From DQG towards DQG+T1+T2, one inequality at a time: quartet Ge₂⁺ at 4.8 Å, (7e, 8o)

The bond is stretched from 2.41 to 4.8 Å. H is the Coulomb Hamiltonian of 7 electrons in the 8 natural orbitals of a ⁴B₁g CASSCF/cc-pVDZ solution, with 28 inner orbitals (7 ag, 1 b₁g, 3 b₂g, 3 b₃g, 1 au, 7 b₁u, 3 b₂u, 3 b₃u) kept full. This finite model is defined by its integrals in double precision, and its lower bounds say nothing about the continuum.

Orbitals (D2h labels; main atomic weights):
1 (ag): σ; Ge 4s 100%
2 (b₁u): σ*; Ge 4s 100%
3 (ag): σ; Ge 4p 99%
4 (b₂u), 5 (b₃u): π; Ge 4p 100%
6 (b₂g), 7 (b₃g): π*; Ge 4p 100%
8 (b₁u): σ*; Ge 4p 95%

The determinant Φ with occupations |22111000⟩ and unpaired spins up lies at −4150.2255 hartree. E is H's lowest quartet eigenvalue, in millihartree (mEh) from there, and −E will be called the correlation energy. Starting from the DQG lower bound, how much does each short violated inequality of type T1 or T2 buy?

Energy bounds are rounded outwards (lower ones down, upper ones up). The gaps and percentages that follow come from the printed numbers.

⟨H⟩ is linear in the one- and two-electron density matrices (the moments), so its minimum under conditions that every state obeys is a lower bound, here certified in interval arithmetic. The minimizing moments are called the optimum. With annihilators a, occupations n = a†a and their total N, ⟨B†B⟩ ≥ 0 for any linear combination B of monomials aa (D), a†a† (Q) or a†a (G). For aaa (T1) or a†aa (T2), the three-electron terms cancel in ⟨B†B + BB†⟩ ≥ 0. With S_z = S = 3/2, the sum rules are ⟨X(N↑ − 5)⟩ = ⟨X(N↓ − 2)⟩ = ⟨XS₊⟩ = 0 for X = 1 or a†a.

Full CI (176 ⁴B₁g functions) gives a state Ψ with the leading weights |22111000⟩ 0.578, |22100110⟩ 0.374, |11112100⟩ 0.0042, |11121010⟩ 0.0042, |11211001⟩ 0.0034, |11101210⟩ 0.0028 and occupations 1.960, 1.956, 0.999, 0.619, 0.619, 0.409, 0.409, 0.027. With such a weight, Φ may lie well above the Hartree–Fock determinant, which would make relative gaps look smaller. Another quartet lies only about 1.1 mEh higher, so an optimum may resemble a mixture of states more than Ψ. Ψ proves E ≤ −122.55 and is numerically exact, so a lower bound's gap to that is its own slack. DQG gives E ≥ −145.13, a gap of 18% of the correlation energy, and DQG+T1+T2 gives E ≥ −128.08 (4.5%, in 3.8 s). Each step below finds a few monomials that expose a violation in the last optimum, imposes the condition on all their combinations (a small block of its matrix), and minimizes again. Progress is given as a share of the way from DQG to DQG+T1+T2. Moments are uncertified, and those of the DQG optimum include the occupations 1.941, 1.940, 0.465, 0.737, 0.737, 0.501, 0.501, 0.177.

Step 1. The optimum violates T1 on orbitals 3 [σ], 4, 5 [π], 6 [π*] and 8 [σ*]. Take B₁ = a₅↑a₄↑a₃↑ and B₂ = a₈↑a₆↑a₄↑ (braces are anticommutators).
rounded mean of | Ψ | DQG
{B₁†, B₁} = n₃↑n₄↑n₅↑ + (1−n₃↑)(1−n₄↑)(1−n₅↑) = 1 − n₃↑ − n₄↑ − n₅↑ + n₃↑n₄↑ + n₃↑n₅↑ + n₄↑n₅↑ | 0.603 | 0.403
{B₂†, B₂} = n₄↑n₆↑n₈↑ + (1−n₄↑)(1−n₆↑)(1−n₈↑) | 0.003 | 0.016
{B₁†, B₂} = −[n₄↑ + (1−n₄↑)]a†₃↑a†₅↑a₈↑a₆↑ = −a†₃↑a†₅↑a₈↑a₆↑ | −0.040 | −0.168
In the last column the cross term's size exceeds the Cauchy–Schwarz limit √(0.403×0.016) = 0.080. For B = B₁ + 2B₂, ⟨B†B + BB†⟩ = 0.403 + 4×0.016 − 4×0.168 = −0.205, against 0.455 in Ψ. Then E ≥ −145.06, up by 0.07, and 0.4% of the way.

Step 2. The optimum violates T1 on orbitals 3 [σ], 4, 5 [π], 7 [π*] and 8 [σ*]. Take B₁ = a₅↑a₄↑a₃↑ and B₂ = a₈↑a₇↑a₅↑.
rounded mean of | Ψ | after step 1
{B₁†, B₁} = n₃↑n₄↑n₅↑ + (1−n₃↑)(1−n₄↑)(1−n₅↑) = 1 − n₃↑ − n₄↑ − n₅↑ + n₃↑n₄↑ + n₃↑n₅↑ + n₄↑n₅↑ | 0.603 | 0.377
{B₂†, B₂} = n₅↑n₇↑n₈↑ + (1−n₅↑)(1−n₇↑)(1−n₈↑) | 0.003 | 0.016
{B₁†, B₂} = [n₅↑ + (1−n₅↑)]a†₃↑a†₄↑a₈↑a₇↑ = a†₃↑a†₄↑a₈↑a₇↑ | 0.040 | 0.157
In the last column the cross term's size exceeds the Cauchy–Schwarz limit √(0.377×0.016) = 0.078. For B = B₁ − 2B₂, ⟨B†B + BB†⟩ = 0.377 + 4×0.016 − 4×0.157 = −0.187, against 0.455 in Ψ. Then E ≥ −145.02, up by 0.04, and 0.6% of the way.

Step 3. The optimum violates T1 on orbitals 3 [σ], 4, 5 [π], 6, 7 [π*] and 8 [σ*]. Take B₁ = a₈↑a₇↑a₆↑, B₂ = a₇↑a₅↑a₃↑ and B₃ = a₆↑a₄↑a₃↑.
rounded mean of | Ψ | after step 2
{B₁†, B₁} = n₆↑n₇↑n₈↑ + (1−n₆↑)(1−n₇↑)(1−n₈↑) = 1 − n₆↑ − n₇↑ − n₈↑ + n₆↑n₇↑ + n₆↑n₈↑ + n₇↑n₈↑ | 0.584 | 0.332
{B₂†, B₂} = n₃↑n₅↑n₇↑ + (1−n₃↑)(1−n₅↑)(1−n₇↑) | 0.017 | 0.083
{B₃†, B₃} = n₃↑n₄↑n₆↑ + (1−n₃↑)(1−n₄↑)(1−n₆↑) | 0.017 | 0.083
{B₁†, B₂} = −[n₇↑ + (1−n₇↑)]a†₆↑a†₈↑a₅↑a₃↑ = −a†₆↑a†₈↑a₅↑a₃↑ | −0.040 | −0.167
{B₁†, B₃} = [n₆↑ + (1−n₆↑)]a†₇↑a†₈↑a₄↑a₃↑ = a†₇↑a†₈↑a₄↑a₃↑ | 0.040 | 0.167
{B₂†, B₃} = [n₃↑ + (1−n₃↑)]a†₅↑a†₇↑a₆↑a₄↑ = a†₅↑a†₇↑a₆↑a₄↑ | −0.003 | 0.064
For B = B₁ + B₂ − B₃, the last column gives ⟨B†B + BB†⟩ = 0.332 + 0.083 + 0.083 − 2×0.167 − 2×0.167 − 2×0.064 = −0.298, against 0.464 in Ψ. Then E ≥ −144.18, up by 0.84, and 5.6% of the way.

Step 4. The optimum violates T1 on orbitals 4, 5 [π], 6, 7 [π*] and 8 [σ*]. Take B₁ = a₈↑a₇↑a₆↑ and B₂ = a₈↑a₅↑a₄↑.
rounded mean of | Ψ | after step 3
{B₁†, B₁} = n₆↑n₇↑n₈↑ + (1−n₆↑)(1−n₇↑)(1−n₈↑) = 1 − n₆↑ − n₇↑ − n₈↑ + n₆↑n₇↑ + n₆↑n₈↑ + n₇↑n₈↑ | 0.584 | 0.485
{B₂†, B₂} = n₄↑n₅↑n₈↑ + (1−n₄↑)(1−n₅↑)(1−n₈↑) | 0.382 | 0.076
{B₁†, B₂} = [n₈↑ + (1−n₈↑)]a†₆↑a†₇↑a₅↑a₄↑ = a†₆↑a†₇↑a₅↑a₄↑ | 0.472 | 0.255
In the last column the cross term's size exceeds the Cauchy–Schwarz limit √(0.485×0.076) = 0.192. For B = B₁ − 2B₂, ⟨B†B + BB†⟩ = 0.485 + 4×0.076 − 4×0.255 = −0.231, against 0.224 in Ψ. Then E ≥ −144.03, up by 0.15, and 6.5% of the way.

Step 5. The optimum violates T1 on orbitals 3 [σ], 4, 5 [π], 6, 7 [π*] and 8 [σ*]. Take B₁ = a₈↑a₇↑a₆↑, B₂ = a₈↑a₅↑a₄↑ and B₃ = a₆↑a₄↑a₃↑.
rounded mean of | Ψ | after step 4
{B₁†, B₁} = n₆↑n₇↑n₈↑ + (1−n₆↑)(1−n₇↑)(1−n₈↑) = 1 − n₆↑ − n₇↑ − n₈↑ + n₆↑n₇↑ + n₆↑n₈↑ + n₇↑n₈↑ | 0.584 | 0.381
{B₂†, B₂} = n₄↑n₅↑n₈↑ + (1−n₄↑)(1−n₅↑)(1−n₈↑) | 0.382 | 0.160
{B₃†, B₃} = n₃↑n₄↑n₆↑ + (1−n₃↑)(1−n₄↑)(1−n₆↑) | 0.017 | 0.044
{B₁†, B₂} = [n₈↑ + (1−n₈↑)]a†₆↑a†₇↑a₅↑a₄↑ = a†₆↑a†₇↑a₅↑a₄↑ | 0.472 | 0.247
{B₁†, B₃} = [n₆↑ + (1−n₆↑)]a†₇↑a†₈↑a₄↑a₃↑ = a†₇↑a†₈↑a₄↑a₃↑ | 0.040 | 0.111
{B₂†, B₃} = −[n₄↑ + (1−n₄↑)]a†₅↑a†₈↑a₆↑a₃↑ = −a†₅↑a†₈↑a₆↑a₃↑ | 0.032 | −0.012
For B = B₁ − B₂ − B₃, the last column gives ⟨B†B + BB†⟩ = 0.381 + 0.160 + 0.044 − 2×0.247 − 2×0.111 − 2×0.012 = −0.155, against 0.023 in Ψ. Then E ≥ −144.01, up by 0.02, and 6.6% of the way.

Step 6. The optimum violates T1 on orbitals 3 [σ], 4, 5 [π], 6, 7 [π*] and 8 [σ*]. Take B₁ = a₈↑a₇↑a₆↑, B₂ = a₈↑a₅↑a₄↑ and B₃ = a₇↑a₅↑a₃↑.
rounded mean of | Ψ | after step 5
{B₁†, B₁} = n₆↑n₇↑n₈↑ + (1−n₆↑)(1−n₇↑)(1−n₈↑) = 1 − n₆↑ − n₇↑ − n₈↑ + n₆↑n₇↑ + n₆↑n₈↑ + n₇↑n₈↑ | 0.584 | 0.382
{B₂†, B₂} = n₄↑n₅↑n₈↑ + (1−n₄↑)(1−n₅↑)(1−n₈↑) | 0.382 | 0.161
{B₃†, B₃} = n₃↑n₅↑n₇↑ + (1−n₃↑)(1−n₅↑)(1−n₇↑) | 0.017 | 0.070
{B₁†, B₂} = [n₈↑ + (1−n₈↑)]a†₆↑a†₇↑a₅↑a₄↑ = a†₆↑a†₇↑a₅↑a₄↑ | 0.472 | 0.248
{B₁†, B₃} = −[n₇↑ + (1−n₇↑)]a†₆↑a†₈↑a₅↑a₃↑ = −a†₆↑a†₈↑a₅↑a₃↑ | −0.040 | −0.157
{B₂†, B₃} = [n₅↑ + (1−n₅↑)]a†₄↑a†₈↑a₇↑a₃↑ = a†₄↑a†₈↑a₇↑a₃↑ | −0.032 | 0.064
For B = B₁ − B₂ + B₃, the last column gives ⟨B†B + BB†⟩ = 0.382 + 0.161 + 0.070 − 2×0.248 − 2×0.157 − 2×0.064 = −0.325, against 0.023 in Ψ. Then E ≥ −143.15, up by 0.86, and 12% of the way.

Step 7. The optimum violates T1 on orbitals 2 [σ*], 3 [σ] and 8 [σ*]. For B = a₈↑a₃↑a₂↑, {B†, B} = n₂↑n₃↑n₈↑ + (1−n₂↑)(1−n₃↑)(1−n₈↑) = 1 − n₂↑ − n₃↑ − n₈↑ + n₂↑n₃↑ + n₂↑n₈↑ + n₃↑n₈↑ has the mean 0.005 in Ψ, but −0.020 in that optimum. Then E ≥ −142.96, up by 0.19, and 13% of the way.

Step 8. The optimum violates T1 on orbitals 3 [σ], 4, 5 [π], 6, 7 [π*] and 8 [σ*]. Take B₁ = a₅↑a₄↑a₃↑, B₂ = a₈↑a₇↑a₅↑, B₃ = a₈↑a₆↑a₄↑ and B₄ = a₇↑a₆↑a₃↑.
rounded mean of | Ψ | after step 7
{B₁†, B₁} = n₃↑n₄↑n₅↑ + (1−n₃↑)(1−n₄↑)(1−n₅↑) = 1 − n₃↑ − n₄↑ − n₅↑ + n₃↑n₄↑ + n₃↑n₅↑ + n₄↑n₅↑ | 0.603 | 0.206
{B₂†, B₂} = n₅↑n₇↑n₈↑ + (1−n₅↑)(1−n₇↑)(1−n₈↑) | 0.003 | 0.155
{B₃†, B₃} = n₄↑n₆↑n₈↑ + (1−n₄↑)(1−n₆↑)(1−n₈↑) | 0.003 | 0.155
{B₄†, B₄} = n₃↑n₆↑n₇↑ + (1−n₃↑)(1−n₆↑)(1−n₇↑) | 0.391 | 0.139
{B₁†, B₂} = [n₅↑ + (1−n₅↑)]a†₃↑a†₄↑a₈↑a₇↑ = a†₃↑a†₄↑a₈↑a₇↑ | 0.040 | 0.059
{B₁†, B₃} = −[n₄↑ + (1−n₄↑)]a†₃↑a†₅↑a₈↑a₆↑ = −a†₃↑a†₅↑a₈↑a₆↑ | −0.040 | −0.059
{B₁†, B₄} = [n₃↑ + (1−n₃↑)]a†₄↑a†₅↑a₇↑a₆↑ = a†₄↑a†₅↑a₇↑a₆↑ | 0.472 | 0.127
{B₂†, B₃} = [n₈↑ + (1−n₈↑)]a†₅↑a†₇↑a₆↑a₄↑ = a†₅↑a†₇↑a₆↑a₄↑ | −0.003 | 0.120
{B₂†, B₄} = −[n₇↑ + (1−n₇↑)]a†₅↑a†₈↑a₆↑a₃↑ = −a†₅↑a†₈↑a₆↑a₃↑ | 0.032 | −0.057
{B₃†, B₄} = [n₆↑ + (1−n₆↑)]a†₄↑a†₈↑a₇↑a₃↑ = a†₄↑a†₈↑a₇↑a₃↑ | −0.032 | 0.057
For B = B₁ − B₂ + B₃ − B₄, the last column gives ⟨B†B + BB†⟩ = 0.206 + 0.155 + 0.155 + 0.139 − 2×0.059 − 2×0.059 − 2×0.127 − 2×0.120 − 2×0.057 − 2×0.057 = −0.303, against 0.030 in Ψ. Then E ≥ −138.82, up by 4.14, and 37% of the way.

Some later steps, taken in the same way:
step | type | the block's lowest eigenvalue | E ≥ | of the way | gap over −E
10 | T1 | −0.0068 | −138.79 | 37% | 13%
15 | T2 | −0.0056 | −138.75 | 37% | 13%
20 | T1 | −0.0060 | −138.72 | 38% | 13%
30 | T1 | −0.0047 | −138.59 | 38% | 13%
40 | T1 | −0.0024 | −138.47 | 39% | 13%

At step 10, withdrawing the block of step 1, 2, 3, 4, 5, 6, 7 or 8 would cost under 0.01, under 0.01, 0.02, under 0.01, under 0.01, under 0.01, 0.11 or 4.13 mEh. After step 40, the whole matrices still have an eigenvalue of −0.012 in T1 and −0.022 in T2.